Density-matrix conditions for a hexagonal bipyramid in the Hubbard model

The eight sites have one orbital each, and the 18 bonds are 1–2–…–7, 1–6, 1–7, 1–8, 2–7, 2–8, 3–7, 3–8, 4–7, 4–8, 5–7, 5–8 and 6–8. The Hamiltonian is H = −Σ tᵢⱼhᵢⱼ + U Σ nᵢ↑nᵢ↓, where hᵢⱼ = Σσ (c†ᵢσ cⱼσ + h.c.) hops along a bond. The hopping tᵢⱼ is −0.3 on 1–2, 1–6, 2–3, 3–4, 4–5 and 5–6, and −1 on the other bonds, with U = 4.

We bound E₀, the lowest energy of this finite lattice model with nine electrons and any spin, by minimizing ⟨H⟩ under conditions that every two-electron density matrix obeys. The dual solutions are verified in interval arithmetic.

Bounds are rounded outwards (lower ones down, upper ones up). Gaps, gains and their percentages come from the printed numbers.

The one-electron levels are −3.177, −0.600, −0.300 (twice), 0, 0.300 (twice) and 3.777, so nine free electrons leave an open shell, with one in the orbital at 0. The best determinant found gives E₀ ≤ −1.306 and a Lanczos vector of spin 1/2 over 3920 determinants gives E₀ ≤ −1.745, a correlation energy of 0.439.

Averaged over spin rotations and the 24 permutations of the sites that preserve H, the one- and two-electron density matrices have 106 distinct entries, which fix ⟨H⟩ and are tied by ⟨Σnᵢ⟩ = 9 and ⟨c†c(Σnᵢ − 9)⟩ = 0. Condition D asks for ⟨A†A⟩ ≥ 0 for every combination A of products cc, which gives blocks of 36 singlet and 28 triplet pairs. Alone, it lets all 36 electron pairs take the ground state of two electrons with the one-body terms divided by 8. That energy is at least −0.6598 for a singlet and −0.4722 for a triplet, so E₀ ≥ 36×(−0.6598) = −23.7528. This puts 7.91 electrons in one orbital.

Q does the same for c†c†, and G for c†c less a constant, with 64 charge and 64 spin operators. T1 and T2 ask for ⟨A†A + AA†⟩ ≥ 0 with A made of ccc or of c†cc, in which three-electron terms cancel; T2 has 512 spin-½ and 224 spin-3/2 operators. Symmetry splits the blocks further.

conditions | largest block | seconds | E₀ ≥ | gap/correlation energy
DQ | 12 | 0.09 | −3.041 | 295%
DG | 16 | 0.1 | −2.754 | 230%
DQG | 16 | 0.2 | −2.231 | 111%
DQG + T1 | 33 | 0.3 | −2.063 | 72%
DQG + T2 terms within a bond | 24 | 0.2 | −2.209 | 106%
DQG + T2 terms on any two sites | 42 | 0.2 | −2.191 | 102%
DQG + T1 + T2 | 102 | 1.9 | −1.954 | 48%
DQG at Sᶻ = ½, without the spin average | 31 | 0.7 | −2.148 | 92%

The optima found violate the missing conditions by these lowest eigenvalues, for A with a unit vector of coefficients over distinct products of spin orbitals.

optimum | Q (singlet, triplet) | G (charge, spin) | T1 (spin ½, 3/2) | T2 (spin ½, 3/2)
D | −3.3, −3.3 | −7.6, −28 | −3.4, −3.4 | −28, −28
DQ | imposed | −0.54, −0.55 | −0.22, −0.17 | −0.63, −0.63
DG | −0.17, −0.015 | imposed | −0.17, −0.032 | −0.26, −0.13
DQG | imposed | imposed | −0.060, −0.041 | −0.098, −0.037
DQG + T1 | imposed | imposed | imposed | −0.022, −0.027

A most violated T2 operator at the DQG optimum has 0%, 68% and 32% of its weight on one, two and three sites. Of the 0.277 that T1 and T2 gain together, T1 alone brings 61% and T2 within bonds 8%. Taking one block out of DQG lowers its unrounded bound by 0.508 for Q's singlets, 0.248 for G's spin block, 0.060 for G's charge block, 0.022 for D's singlets and 0.006 for Q's triplets, and by under 0.001 for D's triplets. Some of the uncertified optimal moments compare with the symmetry-averaged trial state's as follows.

moment | DQ | DQG | all five | trial state
⟨n₁⟩ | 1.126 | 1.131 | 1.132 | 1.133
⟨n₇⟩ | 1.122 | 1.106 | 1.105 | 1.101
⟨n₁↑n₁↓⟩ | 0.141 | 0.154 | 0.158 | 0.165
⟨n₇↑n₇↓⟩ | 0.149 | 0.164 | 0.178 | 0.190
⟨h₁₂⟩ | −0.756 | −0.592 | −0.532 | −0.547
⟨h₁₇⟩ | −0.521 | −0.515 | −0.518 | −0.521
⟨S₁·S₂⟩ | −0.428 | −0.203 | −0.236 | −0.300
⟨S₁·S₇⟩ | −0.138 | −0.108 | −0.114 | −0.041
natural occupation 4 | 1.659 | 1.460 | 1.374 | 1.367
natural occupation 5 | 1.120 | 1.060 | 1.040 | 1.000
natural occupation 6 | 0.341 | 0.579 | 0.672 | 0.658

As the electron number N varies, the first three rungs give these lower bounds.

N | best determinant | trial spin | E₀ ≤ | DQ | DG | DQG | last gap/correlation energy
5 | −6.011 | 1/2 | −6.509 | −7.326 | −6.856 | −6.853 | 69%
6 | −5.789 | 0 | −6.254 | −7.219 | −6.681 | −6.666 | 89%
7 | −4.975 | 1/2 | −5.373 | −6.712 | −6.050 | −6.003 | 158%
8 | −4.208 | 2 | −4.372 | −5.522 | −4.891 | −4.781 | 249%
9 | −1.306 | 1/2 | −1.745 | −3.041 | −2.754 | −2.231 | 111%
10 | 1.933 | 0 | 1.509 | 0.423 | −0.002 | 1.095 | 98%
11 | 5.625 | 1/2 | 5.079 | 4.205 | 3.310 | 4.696 | 70%